A sum of squares for a Heisenberg magnet on a trigonal bipyramid

Site i has spin sᵢ and spin vector Sᵢ (ħ = 1). Enclose the lowest eigenvalue E₀ of
  (a) H = 2S₁·S₂ + 2S₁·S₃ + 2S₁·S₄ + 2S₁·S₅ + 2S₂·S₃ + S₂·S₄ + 2S₂·S₅ + 2S₃·S₄ + S₃·S₅, with all spins 1/2
  (b) H = S₁·S₂ + S₁·S₃ + 2S₁·S₄ + 2S₁·S₅ + S₂·S₃ + 2S₂·S₄ + 2S₂·S₅ + 2S₃·S₄ + 2S₃·S₅, with all spins 1/2

Bounds are rounded outwards (lower ones down, upper ones up). Percentages come from the rounded numbers as printed.

(a) The aim is to write the energy as a constant plus squares A†A, whose means cannot be negative. Write [i j] for 4Sᵢ·Sⱼ. For spins ½, [i j]² = 3 − 2[i j] and [i j][j k] + [j k][i j] = 2[i k]. H is unchanged by the site permutation (2 3)(4 5). Average the ground state over the group that this generates, and write ≃ between operators that then have equal means. Let K = 4H ≃ 4[1 2] + 4[1 4] + 2[2 3] + 2[2 4] + 4[2 5], and take
  A₁ = 11 + 4[1 2] + 4[1 3] + 4[1 4] + 3[1 5] − [2 3] − [2 4]
    A₁² = 298 + 40[1 2] + 48[1 3] + 48[1 4] + 48[1 5] + 8[2 3] + 8[2 4] + 24[2 5] + 34[3 4] + 24[3 5] − 8[1 3][2 4] + 24[4 5] − 8[1 4][2 3] − 6[1 5][2 3] − 6[1 5][2 4] ≃ 298 + 88[1 2] + 96[1 4] + 8[2 3] + 32[2 4] + 58[2 5] − 8[1 3][2 4] + 24[4 5] − 14[1 4][2 3] − 6[1 5][2 4]
  A₂ = 5 + [1 2] + [1 5] + [2 3] + 2[2 5] + [3 5]
    A₂² = 49 + 12[1 2] + 12[1 5] + 12[2 3] + 16[2 5] + 12[3 5] + 4[1 3] + 2[1 2][3 5] + 2[1 5][2 3] ≃ 49 + 16[1 2] + 12[1 4] + 12[2 3] + 16[2 5] + 12[2 4] + 2[1 3][2 4] + 2[1 4][2 3]
  A₃ = [1 2] − [1 3] + [1 5] + 3[2 4] + 3[4 5]
    A₃² = 63 − 2[1 2] − 2[2 3] + 20[2 5] + 12[1 4] + 6[1 2][4 5] − 2[1 3] − 2[3 5] − 6[1 3][2 4] − 6[1 3][4 5] − 2[1 5] + 6[1 5][2 4] − 18[2 4] − 18[4 5] ≃ 63 − 4[1 2] − 2[2 3] + 20[2 5] + 10[1 4] − 20[2 4] − 6[1 3][2 4] + 6[1 5][2 4] − 18[4 5]
Let W = A₁² + 7A₂² + A₃², and compare it with the energy term by term:
operator | coefficient in W | in 48K
[1 2] | 88 + 7·16 − 4 = 196 | 192
[1 4] | 96 + 7·12 + 10 = 190 | 192
[2 3] | 8 + 7·12 − 2 = 90 | 96
[2 4] | 32 + 7·12 − 20 = 96 | 96
[2 5] | 58 + 7·16 + 20 = 190 | 192
[1 3][2 4] | −8 + 7·2 − 6 = 0 | 0
[4 5] | 24 − 18 = 6 | 0
[1 4][2 3] | −14 + 7·2 = 0 | 0
[1 5][2 4] | −6 + 6 = 0 | 0
1 | 298 + 7·49 + 63 = 704 | 0
So 48K ≃ W − 704 − 4[1 2] + 2[1 4] + 6[2 3] + 2[2 5] − 6[4 5]. As ⟨W⟩ ≥ 0 and each bracket is −3 or 1, 4E₀ ≥ (−704 − 4 − 6 − 18 − 6 − 6)/48 = −31/2 = −15.5.

For an upper bound, take 2a + 3b + c, where a = (1,4)(2,3), b = (1,5)(2,3), c = (1,2)(4,5) are products of singlets (↑↓ − ↓↑)/√2, with the free spin up. Between two of them, Sᵢ·Sⱼ is −3/4 or 3/4 times the overlap if their bonds link i to j in an odd or even number of steps, and otherwise 0. So
  ⟨a|H|a⟩ = (3/4)(−2 − 2) = −3
  ⟨a|b⟩ = 1/2, ⟨a|H|b⟩ = (3/8)(−2 − 2 − 2) = −9/4
  ⟨a|c⟩ = 1/4, ⟨a|H|c⟩ = (3/16)(−2 + 2 − 2 + 2 − 2 + 1 − 2 − 2 + 1) = −3/4
  ⟨b|H|b⟩ = (3/4)(−2 − 2) = −3
  ⟨b|c⟩ = −1/4, ⟨b|H|c⟩ = (−3/16)(−2 + 2 + 2 − 2 − 2 − 1 + 2 + 2 − 1) = 0
  ⟨c|H|c⟩ = (3/4)(−2) = −3/2
and ⟨H⟩ = [4·(−3) + 12·(−9/4) + 4·(−3/4) + 9·(−3) − 3/2]/[4 + 12·(1/2) + 4·(1/4) + 9 + 6·(−1/4) + 1] = −47/13 ≤ −3.6153.

Hence −3.875 ≤ E₀ ≤ −3.6153, a gap of 7.2% of the trial energy's depth below the spectrum's mean (at 0). Numerically (uncertified) E₀ ≈ −3.6180, so the lower bound has 99% of the slack.

(b) H is unchanged by the site permutations (1 2 3), (1 2) and (4 5). Average the ground state over the group that these generate, and write ≃ between operators that then have equal means. Let K = 4H ≃ 3[1 2] + 12[1 4], and take
  A₁ = 5 + [1 4] + [2 4] + [3 4]
    A₁² = 34 + 8[1 4] + 8[2 4] + 8[3 4] + 2[1 2] + 2[1 3] + 2[2 3] ≃ 34 + 24[1 4] + 6[1 2]
Let W = A₁²:
operator | in W | in 2K
[1 2] | 6 | 6
[1 4] | 24 | 24
1 | 34 | 0
So 2K ≃ W − 34. As ⟨W⟩ ≥ 0, 4E₀ ≥ −17.

For an upper bound, take the state with
  S₁ + S₂ + S₃ (spin 3/2) and S₄ + S₅ (spin 1) coupled to spin 1/2 up, with scalar product −5/2 and ⟨S₁ᶻ⟩ = ⟨S₂ᶻ⟩ = ⟨S₃ᶻ⟩ = 5/18, ⟨S₄ᶻ⟩ = ⟨S₅ᶻ⟩ = −1/6
In a group of sites at its largest spin p, Sᵢ acts as sᵢ/p times the group's spin, and an inner bond gives sᵢsⱼ. The moments follow from a rule: if spins p and q are coupled to total spin S with Sᶻ = S, the first has the mean z component [S(S+1) + p(p+1) − q(q+1)]/(2S + 2). This gives ⟨H⟩ = 1/4 + 1/4 + 2·(−5/12) + 2·(−5/12) + 1/4 + 2·(−5/12) + 2·(−5/12) + 2·(−5/12) + 2·(−5/12) = −17/4 = −4.25. The bounds meet, so E₀ = −17/4 = −4.25.